Three qubits on a triangle with antisymmetric exchange, and one mode with bond coupling

With Pauli matrices X, Y, Z and an untruncated oscillator a, in units of a's quantum,
H = 0.25(Z₁ + Z₂) + 0.5Z₃ + X₁Z₂ − Z₁X₂ − X₁Z₃ + Z₁X₃ + X₂Z₃ − Z₂X₃ + a†a + 0.25(X₁Z₂ − Z₁X₂ − X₂Z₃ + Z₂X₃)(a + a†).
Bound the ground energy E from below, by sums of squares and by constraints on the ground state's moments.

Bounds are rounded outwards (lower ones down, upper ones up). Gaps and percentages come from the printed numbers.

H is real. A Ritz state with up to 6 quanta gives E ≤ −3.72203819, which is S ≈ 0.0690 below the uncoupled level at −3.653. Dropping the square A†A with A = 0.25(X₁Z₂ − Z₁X₂ − X₂Z₃ + Z₂X₃) + a leaves −0.25 + 0.25(Z₁ + Z₂) + 0.5Z₃ + X₁Z₂ − Z₁X₂ − X₁Z₃ + Z₁X₃ + X₂Z₃ − Z₂X₃ + 0.125(Y₁Y₂ − X₁X₃ − Z₁Z₃ + Y₂Y₃), so E ≥ −3.9244, a gap of 2.9 S.

Any other squares A†A may be dropped too, if what remains acts on the qubits alone. Letting A combine a, a† and qubit operators of the same symmetry gives −3.72296, closing 99.5% of that gap. Further terms in A, the best pair first, with the runners-up in brackets:
Z₁a and Z₁a†: −3.722053, 99.99% closed (in their place, the pair with Z₁Z₃a would reach about −3.722074 and that with Y₁X₂Y₃a −3.722098).

Pruned and rounded, such a certificate is H = R + Σ Qᵢⱼvᵢ†vⱼ, with Q positive semidefinite and given by its lower triangle:
v = (X₁Z₂, Z₁X₂, X₂Z₃, Z₂X₃, iX₁Y₂Z₃, iX₁Z₂Y₃, iY₁X₂Z₃, iZ₁Y₂X₃, a, a†),
Q = [0.122; −0.142, 0.174; −0.139, 0.168, 0.167; 0.139, −0.167, −0.164, 0.165; 0.204, −0.253, −0.247, 0.246, 0.384; 0.134, −0.167, −0.163, 0.162, 0.252, 0.168; 0.148, −0.184, −0.18, 0.179, 0.279, 0.184, 0.205; −0.089, 0.11, 0.108, −0.107, −0.167, −0.11, −0.121, 0.075; 0.179, −0.158, −0.16, 0.161, 0.145, 0.096, 0.106, −0.063, 0.939; 0.071, −0.092, −0.09, 0.089, 0.145, 0.096, 0.106, −0.063, 0, 0.061].
Expanding reproduces H's terms with oscillators, here up to adjoints:
X₁Z₂a: 0.179 + 0.071 = 0.25
Z₁X₂a: −0.158 − 0.092 = −0.25
X₂Z₃a: −0.16 − 0.09 = −0.25
Z₂X₃a: 0.161 + 0.089 = 0.25
a†a: 0.939 + 0.061 = 1
iX₁Y₂Z₃a: −0.145 + 0.145 = 0
iX₁Z₂Y₃a: −0.096 + 0.096 = 0
iY₁X₂Z₃a: −0.106 + 0.106 = 0
iZ₁Y₂X₃a: 0.063 − 0.063 = 0
What remains is R = −1.521 + 0.25(Z₁ + Z₂) + 0.5Z₃ + 0.506X₁Z₂ + 0.284Y₁Y₂ − 0.786Z₁X₂ − 0.558Z₁Z₂ − 0.278X₁X₃ − 0.308X₁Z₃ + 0.334Y₁Y₃ + Z₁X₃ − 0.336Z₁Z₃ − 0.504X₂X₃ + 0.592X₂Z₃ + 0.328Y₂Y₃ − 0.78Z₂X₃, whose lowest eigenvalue gives E ≥ −3.762. This short version closes 80% of the first gap.

Allowing every A that is linear in the oscillator is the same as minimizing ⟨H⟩ over moments of degree 2 with all ⟨A†A⟩ ≥ 0, and gives −3.72203820. An eigenstate also has ⟨[H, O]⟩ = 0.
A ground state has ⟨O†[H, O]⟩ ≥ 0 as well, since O cannot lower its energy. One case limits the fourth moment:
O = a²: ⟨0.5(X₁Z₂a†²a − Z₁X₂a†²a − X₂Z₃a†²a + Z₂X₃a†²a) + 2a†²a²⟩ ≤ 0.

With O running over the products whose commutator fits the degree, and ⟨Oᵢ†[H, Oⱼ]⟩ a positive matrix, these constraints leave the bound at −3.72203820, a gap of 1.4e-7 S, both at degree 2 (199 moments, 0.5 s) and at degree 4 (491 moments, 9 s). The solver's residuals are bounded with the ground state's ‖aᵏψ‖ ≤ 1, which follows from taking those powers for O. Maximizing ⟨H⟩ under all the constraints gives E ≤ −3.7220377 with no trial state.

With ⟨H⟩ held below the Ritz bound, the squares and commutators of degree 4, with the limits on fourth moments, enclose these moments of the equal mixture of ground states:
moment | optimum with squares of degree 2 (uncertified) | proved
⟨Z₁⟩ | 0.259 | [0.2591, 0.2592]
⟨Z₂⟩ | 0.351 | [0.3508, 0.3509]
⟨Z₃⟩ | −0.749 | [−0.7490, −0.7489]
⟨X₁Z₂⟩ | −0.596 | [−0.5956, −0.5955]
⟨Z₁X₂⟩ | 0.591 | [0.5909, 0.5910]
⟨X₁Z₃⟩ | 0.589 | [0.5887, 0.5888]
⟨Z₁X₃⟩ | −0.515 | [−0.5147, −0.5146]
⟨X₂Z₃⟩ | −0.572 | [−0.5721, −0.5720]
⟨Z₂X₃⟩ | 0.512 | [0.5122, 0.5123]